Replacing the long-range repulsion in a C₁₁H₁₁ radical with one hexagon by a short-range lower bound

The molecule is C₁₁H₁₁, with the SMILES [CH2]C=Cc1ccc(C=C)cc1. Its 11 carbons, numbered in that order, have one π orbital each, and the 11 bonds are 1–2–…–9, 10–11, 4–11 and 7–10. The Hamiltonian is H = −t Σ hᵢⱼ + U Σ nᵢ↑nᵢ↓ + Σ Vᵢⱼ(nᵢ − 1)(nⱼ − 1), where hᵢⱼ = Σσ (c†ᵢσ cⱼσ + h.c.) hops along a bond. Here t = 2.4 eV and U = 11.13 eV. The geometry is idealized as flat, with bonds of 1.4 Å, regular rings, radial bonds from the rings and 120° angles in the chains; 1–2–3–4, 2–3–4–5 and 10–7–8–9 are trans. The last sum has each pair of atoms once. At r Å apart, Vᵢⱼ is the Mataga–Nishimoto form U/(1 + Ur/14.4) rounded to 0.01 eV, which at the shortest distances gives 5.35 eV at 1.40 Å, 3.87 eV at 2.425 Å and 3.52 eV at 2.80 Å.

E₀ is the lowest energy of this finite Pariser–Parr–Pople model with 11 π electrons. How much of the repulsion can a short-range model keep, while staying below it as an operator?

Bounds are rounded outwards (lower ones down, upper ones up), and the uniform repulsion W is rounded down. Errors come from the printed numbers.

Up to one-body terms the repulsion is ½Σᵢⱼ Vᵢⱼnᵢnⱼ, with Vᵢᵢ = U. Some of its rows are:
atom 1: 11.13, 5.35, 3.87, 2.88, 2.34, 1.95, 1.87, 1.58, 1.43, 2.09, 2.62
atom 2: 5.35, 11.13, 5.35, 3.87, 2.88, 2.34, 2.27, 1.87, 1.65, 2.62, 3.52
atom 3: 3.87, 5.35, 11.13, 5.35, 3.87, 2.88, 2.62, 2.09, 1.87, 2.88, 3.87
atom 4: 2.88, 3.87, 5.35, 11.13, 5.35, 3.87, 3.52, 2.62, 2.27, 3.87, 5.35
atom 5: 2.34, 2.88, 3.87, 5.35, 11.13, 5.35, 3.87, 2.88, 2.62, 3.52, 3.87
atom 6: 1.95, 2.34, 2.88, 3.87, 5.35, 11.13, 5.35, 3.87, 3.52, 3.87, 3.52

Put xᵢ = nᵢ − 1, so that Σxᵢ = 0; all eigenvalues below are on such neutral vectors. If V − W is positive semidefinite on them, dropping ½x·(V − W)x can only lower the energy. This is Onsager's argument, and it leaves the repulsion W and a one-body potential. The simpler model's ground state, tried in the full H, also gives an upper bound. A uniform on-site W can be as large as V's least eigenvalue, 4.532 eV, whose charge pattern is (0.02, −0.12, 0.21, −0.46, 0.33, −0.35, 0.46, −0.20, 0.09, −0.34, 0.36). With W = 4.53 eV, the dropped term's mean in H's numerical ground state is spread over V's eigenvectors as follows.

eigenvalue v | ⟨x²⟩ along it | ½(v − 4.53)⟨x²⟩
4.532 | 0.6164 | 0.001
4.857 | 0.4928 | 0.081
5.251 | 0.4618 | 0.166
5.414 | 0.4617 | 0.204
5.738 | 0.4280 | 0.259
6.561 | 0.3072 | 0.312
7.931 | 0.1897 | 0.323
9.204 | 0.1859 | 0.434
11.300 | 0.0821 | 0.278
16.333 | 0.0509 | 0.300

A small semidefinite program then chooses, for each of three ranges, a W that is positive semidefinite on neutral vectors and makes that mean nearly least, and V − W ⪰ 0 is checked exactly after rounding. The longest-ranged W is not shown. The table has each entry where some W isn't 0.

atom or pair | V | W on-site | W up to one bond
1 | 11.13 | 7.09 | 7.78
2 | 11.13 | 3.97 | 6.77
3 | 11.13 | 5.84 | 5.86
4 | 11.13 | 3.56 | 5.73
5 | 11.13 | 5.31 | 6.54
6 | 11.13 | 4.41 | 6.60
7 | 11.13 | 3.84 | 5.69
8 | 11.13 | 4.79 | 6.83
9 | 11.13 | 5.99 | 8.00
10 | 11.13 | 4.98 | 6.40
11 | 11.13 | 4.91 | 6.69
1–2 | 5.35 | 0 | 1.78
2–3 | 5.35 | 0 | 0.80
3–4 | 5.35 | 0 | 0.81
4–5 | 5.35 | 0 | 0.81
4–11 | 5.35 | 0 | 0.80
5–6 | 5.35 | 0 | 1.29
6–7 | 5.35 | 0 | 0.79
7–8 | 5.35 | 0 | 0.71
7–10 | 5.35 | 0 | 0.73
8–9 | 5.35 | 0 | 1.89
10–11 | 5.35 | 0 | 1.30

Each interacting model's energy is certified by Barta's inequality in Lieb's cone of spin-reflection-positive states, in about 0.7 s. The best determinant found gives −17.879 eV, which is 2.266 eV above the last row's upper bound. Errors are measured from that bound, as shares of this correlation energy.

W | largest eigenvalue of V − W | dropped term's mean in H's state | Σ⟨nᵢ↑nᵢ↓⟩ in the simpler model | E₀ ≥ | E₀ ≤ | lower bound's error
none (Hartree) | 16.33 | 9.779 | 2.69 | −33.215 | −16.729 | 577%
uniform on-site | 11.80 | 2.358 | 1.90 | −22.816 | −19.770 | 118%
on-site | 11.30 | 1.863 | 1.82 | −22.243 | −19.867 | 93%
up to one bond | 7.76 | 0.781 | 1.72 | −20.976 | −20.089 | 37%
up to two bonds | 5.48 | 0.380 | 1.68 | −20.545 | −20.124 | 18%
all of V | 0.00 | 0.000 | 1.64 | −20.146 | −20.145 | –

Cutting V off in the fluctuations x, while keeping the one-body potential, isn't safe. Taking U alone or U and the bonds' Vᵢⱼ as W leaves least eigenvalues of −6.60 and −8.40 eV in V − W, and gives energies of about −13.675 and −20.477 eV, the first of which is above E₀.